A sum of squares for free fermions on a graph of six sites and twelve bonds

The c are fermion operators, and n = c†c. There are N particles. Enclose the lowest eigenvalue E₀ of
  (a) H = −n₂ − n₃ − n₄ − (c†₁c₂ + c†₁c₃ + c†₁c₄ + c†₂c₃ + c†₂c₄ + c†₂c₅ + c†₂c₆ + c†₃c₄ + c†₃c₅ + c†₃c₆ + c†₄c₅ + c†₄c₆ + h.c.); N = 3
  (b) H = −n₂ − n₃ − n₄ − (3c†₁c₂ + 3c†₁c₃ + 3c†₁c₄ − c†₂c₃ − c†₂c₄ + 3c†₂c₅ + 3c†₂c₆ − c†₃c₄ + 3c†₃c₅ + 3c†₃c₆ + 3c†₄c₅ + 3c†₄c₆ + h.c.); N = 2

Bounds are rounded outwards (lower ones down, upper ones up). Unless stated otherwise, percentages come from the rounded numbers as printed.

(a) The aim is to write the energy as a constant plus squares A†A, whose means cannot be negative. H is unchanged by complex conjugation and the site permutations (1 5 6), (1 5), (2 3) and (2 4). Average the ground state over the group that these generate, and write ≃ between operators that then have equal means. Then H ≃ −3n₂ − 18c†₁c₂ − 6c†₂c₃. Take
  A₁ = 2c₁ − c₂ − c₃ − c₄ + 2c₅ + 2c₆
    A₁†A₁ = 4n₁ + n₂ + n₃ + n₄ + 4n₅ + 4n₆ − (2c†₁c₂ + 2c†₁c₃ + 2c†₁c₄ − 4c†₁c₅ − 4c†₁c₆ − c†₂c₃ − c†₂c₄ + 2c†₂c₅ + 2c†₂c₆ − c†₃c₄ + 2c†₃c₅ + 2c†₃c₆ + 2c†₄c₅ + 2c†₄c₆ − 4c†₅c₆ + h.c.) ≃ 12n₁ + 3n₂ − 36c†₁c₂ + 24c†₁c₅ + 6c†₂c₃
  A₂ = 2c†₁ + 3c†₂ + 3c†₃ + 3c†₄ + 2c†₅ + 2c†₆
    A₂†A₂ = 39 − 4n₁ − 9n₂ − 9n₃ − 9n₄ − 4n₅ − 4n₆ − (6c†₁c₂ + 6c†₁c₃ + 6c†₁c₄ + 4c†₁c₅ + 4c†₁c₆ + 9c†₂c₃ + 9c†₂c₄ + 6c†₂c₅ + 6c†₂c₆ + 9c†₃c₄ + 6c†₃c₅ + 6c†₃c₆ + 6c†₄c₅ + 6c†₄c₆ + 4c†₅c₆ + h.c.) ≃ 39 − 12n₁ − 27n₂ − 108c†₁c₂ − 24c†₁c₅ − 54c†₂c₃
Let W = A₁†A₁ + A₂†A₂, and compare it with the energy term by term:
operator | coefficient in W | in 8H
c†₁c₂ | −36 − 108 = −144 | −144
c†₂c₃ | 6 − 54 = −48 | −48
n₂ | 3 − 27 = −24 | −24
n₁ | 12 − 12 = 0 | 0
c†₁c₅ | 24 − 24 = 0 | 0
1 | 39 | 0
So 8H ≃ W − 39. As ⟨W⟩ ≥ 0, E₀ ≥ −39/8 = −4.875.

For an upper bound, take the product (unnormalized; a ket lists its sites' occupations, and its own creation operators stand in the order of those sites):
  2|10⟩ + 3|01⟩ on sites 1 and 3, with ⟨c†₁c₃⟩ = 6/13, ⟨n₃⟩ = 9/13
  3|1100⟩ + |1010⟩ + |1001⟩ − |0110⟩ − |0101⟩ on sites 2, 4, 5 and 6, with ⟨c†₂c₄⟩ = −2/13, ⟨c†₂c₅⟩ = ⟨c†₂c₆⟩ = ⟨c†₄c₅⟩ = ⟨c†₄c₆⟩ = 3/13, ⟨n₂⟩ = ⟨n₄⟩ = 11/13
The blocks are created one after another. Between two of them, hopping has mean 0, and densities are independent. This gives −2·(6/13) − 2·(−2/13) − 8·(3/13) = −32/13 from the hopping and −2·(11/13) − 9/13 = −31/13 from the site terms. So ⟨H⟩ = −63/13 ≤ −4.8461.

Hence −4.875 ≤ E₀ ≤ −4.8461, a gap of 1.2% of the energy that the trial state gains by hopping (2.462). Numerically (uncertified) E₀ ≈ −4.8541, so the lower bound has 72% of the slack. Of the unrounded lower bound's slack in the ground state, in shares rounded to add up, the squares in turn hold 72%, 28%.

(b) Average as before. Then H ≃ −3n₂ − 54c†₁c₂ + 6c†₂c₃. Take
  A₁ = c₁ − c₂ − c₃ − c₄ + 2c₅
    A₁†A₁ = n₁ + n₂ + n₃ + n₄ + 4n₅ − (c†₁c₂ + c†₁c₃ + c†₁c₄ − 2c†₁c₅ − c†₂c₃ − c†₂c₄ + 2c†₂c₅ − c†₃c₄ + 2c†₃c₅ + 2c†₄c₅ + h.c.) ≃ 5n₁ + 3n₂ − 18c†₁c₂ + 4c†₁c₅ + 6c†₂c₃
  A₂ = 5c†₁ + 5c†₂ + 4c†₃ + 4c†₄ + 5c†₅ + 5c†₆
    A₂†A₂ = 132 − 25n₁ − 25n₂ − 16n₃ − 16n₄ − 25n₅ − 25n₆ − (25c†₁c₂ + 20c†₁c₃ + 20c†₁c₄ + 25c†₁c₅ + 25c†₁c₆ + 20c†₂c₃ + 20c†₂c₄ + 25c†₂c₅ + 25c†₂c₆ + 16c†₃c₄ + 20c†₃c₅ + 20c†₃c₆ + 20c†₄c₅ + 20c†₄c₆ + 25c†₅c₆ + h.c.) ≃ 132 − 75n₁ − 57n₂ − 390c†₁c₂ − 150c†₁c₅ − 112c†₂c₃
  (Σn − 2) ≃ −2 + 3n₁ + 3n₂, whose mean is 0
Let W = 38A₁†A₁ + A₂†A₂ − 39(Σn − 2):
operator | in W | in 20H
c†₁c₂ | 38·(−18) − 390 = −1074 | −1080
c†₂c₃ | 38·6 − 112 = 116 | 120
n₂ | 38·3 − 57 − 39·3 = −60 | −60
n₁ | 38·5 − 75 − 39·3 = −2 | 0
c†₁c₅ | 38·4 − 150 = 2 | 0
1 | 132 − 39·(−2) = 210 | 0
So 20H ≃ W − 210 + 2n₁ − 6c†₁c₂ − 2c†₁c₅ + 4c†₂c₃. As ⟨W⟩ ≥ 0 and products of n's have means in [0, 1] and the other terms in [−½, ½], E₀ ≥ (−210 − 3 − 1 − 2)/20 = −54/5 = −10.8.

For an upper bound, take the state:
  3|110000⟩ − 2|101000⟩ − |100100⟩ − 5|011000⟩ − 4|010100⟩ − 3|010010⟩ − 3|010001⟩ + |001100⟩ + 2|001010⟩ + 2|001001⟩ + |000110⟩ + |000101⟩ on sites 1, 2, 3, 4, 5 and 6, with ⟨c†₁c₂⟩ = ⟨c†₁c₃⟩ = ⟨c†₁c₄⟩ = ⟨c†₂c₅⟩ = ⟨c†₂c₆⟩ = ⟨c†₃c₅⟩ = ⟨c†₃c₆⟩ = ⟨c†₄c₅⟩ = ⟨c†₄c₆⟩ = 1/6, ⟨c†₂c₃⟩ = −11/42, ⟨c†₂c₄⟩ = −1/21, ⟨c†₃c₄⟩ = 13/42, ⟨n₂⟩ = 17/21, ⟨n₃⟩ = 19/42, ⟨n₄⟩ = 5/21
This gives −54·(1/6) + 2·(−11/42) + 2·(−1/21) + 2·(13/42) = −9 from the hopping and −17/21 − 19/42 − 5/21 = −3/2 from the site terms. So ⟨H⟩ = −21/2 = −10.5.

Hence −10.8 ≤ E₀ ≤ −10.5, a gap of 3.3% of the energy that the trial state gains by hopping (9). Numerically E₀ ≈ −10.5139, so the lower bound has 95% of the slack. The squares hold 3%, 10%, and the leftover terms 87%.